The transverse-field Ising model on a triangulated polyhedron with 9 vertices, at Γ = 2

With Pauli matrices on 9 sites, H = C − Γ Σ Xᵢ and C = Σ J ZᵢZⱼ over 21 bonds:
J = −1 on the path 1–2–…–9, 1–3, 1–6, 1–9, 2–4, 2–9, 3–5, 3–6, 4–8, 4–9, 5–7, 5–8, 6–9, 7–9
Bound the lowest energy E₀.

Bounds are rounded outwards (lower ones down, upper ones up), and the values g(b) are rounded down before they are summed. Errors come from the printed bounds.

C is least, −21, in 2 configurations, such as all up. So −21 − 9×2 = −39 ≤ E₀ ≤ −21. Give each site half of its bonds' energy, of size at most ½Σ|J|. Xᵢ anticommutes with that, so E₀ ≥ −4×√(2² + 2²) − 4×√(2² + 2.5²) − √(2² + 3²) ≥ −27.726.

No off-diagonal element is positive, so E₀ ≥ min Hψ/ψ over configurations, for any ψ > 0 (Barta). Take ψ = r^(C/2) with r = 0.77. If flipping site i raises C by 2bᵢ, then Hψ/ψ = Σ g(bᵢ) with g(b) = −b/2 − 2×0.77ᵇ, which is at least −3.417 at b = 6, −3.042 at 5, −2.704 at 4, −2.414 at 3, −2.186 at 2, −2.04 at 1, −2 at 0, −2.098 at −1, −2.374 at −2, −2.881 at −3, −3.69 at −4, −4.889 at −5, −6.596 at −6. The worst configuration at each value of C:
C | configurations | down spins of the worst | Hψ/ψ
−21 | 2 | {} | g(6) + 4g(5) + 4g(4) ≥ −26.401
−13 | 8 | {1} | 2g(5) + 3g(4) + 2g(3) + g(2) + g(−4) ≥ −24.9
−11 | 8 | {3} | g(6) + 2g(4) + 3g(3) + 2g(2) + g(−5) ≥ −25.328
−9 | 6 | {1…8} | 2g(5) + 2g(3) + 4g(2) + g(−6) ≥ −26.252
−7 | 20 | {1,3} | 3g(4) + 2g(3) + g(1) + g(0) + g(−2) + g(−3) ≥ −22.235
−5 | 46 | {1,7} | g(5) + 2g(3) + 3g(2) + g(1) + 2g(−4) ≥ −23.848
−3 | 68 | {1,4} | g(4) + 2g(3) + 2g(2) + g(1) + g(0) + g(−4) + g(−5) ≥ −24.523
−1 | 72 | {4,6} | 5g(2) + 2g(1) + 2g(−5) ≥ −24.788
1 | 92 | {1,2,3,4,6,7,8} | g(3) + 2g(2) + 2g(1) + 2g(0) + g(−5) + g(−6) ≥ −26.351
3 | 88 | {1,4,6} | 2g(2) + g(1) + 2g(0) + g(−1) + g(−2) + g(−3) + g(−5) ≥ −22.654
5 | 68 | {1,4,7} | 3g(1) + 3g(0) + 2g(−4) + g(−5) ≥ −24.389
7 | 34 | {1,2,4,6,7,8} | 4g(0) + 2g(−1) + 2g(−3) + g(−6) ≥ −24.554
So Barta's bound is E₀ ≥ −26.401.

The eigenvector certifies −24.99672 ≤ E₀ ≤ −24.99671. It has mean X ≈ 0.46, and weight ≈ 0.62 on the 2 minima of C. Optimized Barta and Rayleigh bounds, with sizes counted after symmetry, and errors from that upper end relative to the 3.99671 that it gains below −21:
  log ψ ∝ C (1 parameter): −26.385 (35%) and −24.657 (8.5%)
  a weight per bond (7 parameters): −25.985 (25%) and −24.664 (8.3%)
  + ZᵢZⱼ at distance 2 (13 parameters): −25.475 (12%) and −24.871 (3.1%)
  + any function of each bᵢ (25 parameters): −25.045 (1.2%) and −24.9922 (0.11%)
Minimizing ⟨H⟩ subject only to ⟨O†O⟩ ≥ 0 needs no enumeration. It gives −25.474 (12%; 43 moments) with O spanned by 1 and single Paulis, −25.474 (12%; 115 moments) with bond ZZ too and −25.041 (1.1%; 805 moments, 0.9 s) with all bond strings.

The two simple lower bounds at other fields, each retuned:
Γ | anticommutation ≥ | r | Barta ≥ | E₀ ≤
0.25 | −21.13 | 0.53 | −21.13 | −21.06
1 | −22.88 | 0.673 | −22.47 | −21.98
3 | −34.29 | 0.8314 | −32.50 | −30.42
10 | −92.47 | 0.9483 | −91.30 | −90.59